Ground-state energy of a 4:1:2 mixture of parallel dipoles with Z = 2, 3 and 20 in 2 dimensions

Classical parallel dipoles of the species P, Q and R, with moments Z = 2, 3 and 20, fill a plane in the proportions 4:1:2. The pair energy is Z_i Z_j/r³. The dipoles are normal to the plane, and there is one per unit area on average. Bound E₀, the infimum of the energy per formula unit P₄QR₂ over all periodic arrangements, with any cell.

Bounds are rounded outwards (lower ones down, upper ones up). Gaps and other differences come from the printed bounds.

Write 1/r³ = (2/√π) ∫ √τ exp(−τr²) dτ. Each Gaussian is nonnegative and so is its transform, so it contributes at least the larger of 0 and ½[(2601/7)π/τ − 825], from the mean density and ΣZ² = 825. They cross at τ = (867/1925)π. Integrating gives Onsager's smearing bound, E₀ ≥ (4π/3) × 825 × (867/1925)^(3/2) ≥ 1044.

A crystal with the energy ε per particle at density 1 has ερ^(3/2) at density ρ. Coexisting crystals at equal pressure then have the mean energy ⟨ε^(2/5)⟩^(5/2), so the table gives ε^(2/5). It has the pure crystals and the best compounds tried (overall or for this composition), whose free parameters are tuned within a range.
formula | structure type | if unmixed | change | value, at most
P | triangular | – | – | 3.16247
Q | triangular | – | – | 4.37421
R | triangular | – | – | 19.95384
PQR | three-sublattice | 9.16351 | −0.14 | 9.02473
P₂R | double rows (b/a = 2.34) | 8.75959 | −0.17 | 8.58846
P₂R | centred honeycomb | 8.75959 | −0.16 | 8.60034
Q₂R | double rows (b/a = 2.51) | 9.56742 | −0.15 | 9.41469
P₄R | squares in squares | 6.52074 | −0.15 | 6.36683
Q₄R | squares in squares | 7.49014 | −0.13 | 7.36266
P₆R | triangles in triangles | 5.56124 | −0.11 | 5.44906
The lowest combination with the right composition is P₂R + (1/2) Q₂R + (1/2) P₄R, with E ≤ 1256.11. Here P₂R is c2mm with a = 1.663 and b/a = 2.336, P at (0, 0.291), R at (0, 0). Here Q₂R is c2mm with a = 1.679 and b/a = 2.513, Q at (0, 0.289), R at (0, 0). Here P₄R is p4mm with a = 1.998, R at (0, 0), P at (0.242, 1/2).

More generally, replace each pair energy by a smooth h_ij(r) that is no larger. If the matrix of Fourier transforms ĥ_ij(k) is positive semidefinite, the sum of h over all pairs and self-pairs is a sum of squares over k, so keeping k = 0 alone gives E₀ ≥ [Σ n_i n_j ĥ_ij(0)/7 − Σ n_i h_ii(0)]/2, where n = 4, 1, 2. A semidefinite program takes h_ij as a Gaussian-smoothed pair energy plus a polynomial in r² times a Gaussian, and interval arithmetic verifies it. Its dual is the relaxed optimum, a set of neighbour shells (uncertified, and counted only above 0.02 neighbours) that no crystal need have. The table has the nearest shell of the pairs with R. Gaps are relative to the size of the upper bound.
method | R around P | R around Q | R around R | lower bound | gap | seconds (per Gaussian width)
Gaussians | – | – | – | 1044 | 17% | –
degree 3 | 3.43 at 1.20 | 4.8 at 1.32 | – | 1238.3 | 1.4% | 0.95
degree 7 | 3 at 1.16 | 3.22 at 1.23 | 3.12 at 1.83 | 1249.10 | 0.56% | 1.4
degree 15 | 2.97 at 1.16 | 3.21 at 1.23 | 1.58 at 1.73 | 1249.73 | 0.51% | 2.7
degree 25 | 2.9 at 1.16 | 3.21 at 1.23 | 1.58 at 1.72 | 1250.09 | 0.48% | 6.4
So 1250.09 ≤ E₀ ≤ 1256.11. For comparison, P₂R has 2 P around P at 0.89, 1 R around P at 1.13 and 2 R around R at 1.66; Q₂R has 2 Q around Q at 0.90, 3 R around Q at 1.22 and 2 R around R at 1.68; P₄R has 2 P around P at 0.73, 2 R around P at 1.11 and 4 R around R at 2.00.

Do the species mix? For one species with Z = 1 at density 1, the same method proves an energy ε of at least 4.4463725 per particle. By scaling, a fully separated state, whatever its crystals, has E ≥ 7[Σ n (Z²ε)^(2/5)/7]^(5/2) ≥ 1320.50, and the pure crystals above give E ≤ 1320.51. The combination above is lower, so mixing saves between 64.39 and 70.42 per formula unit.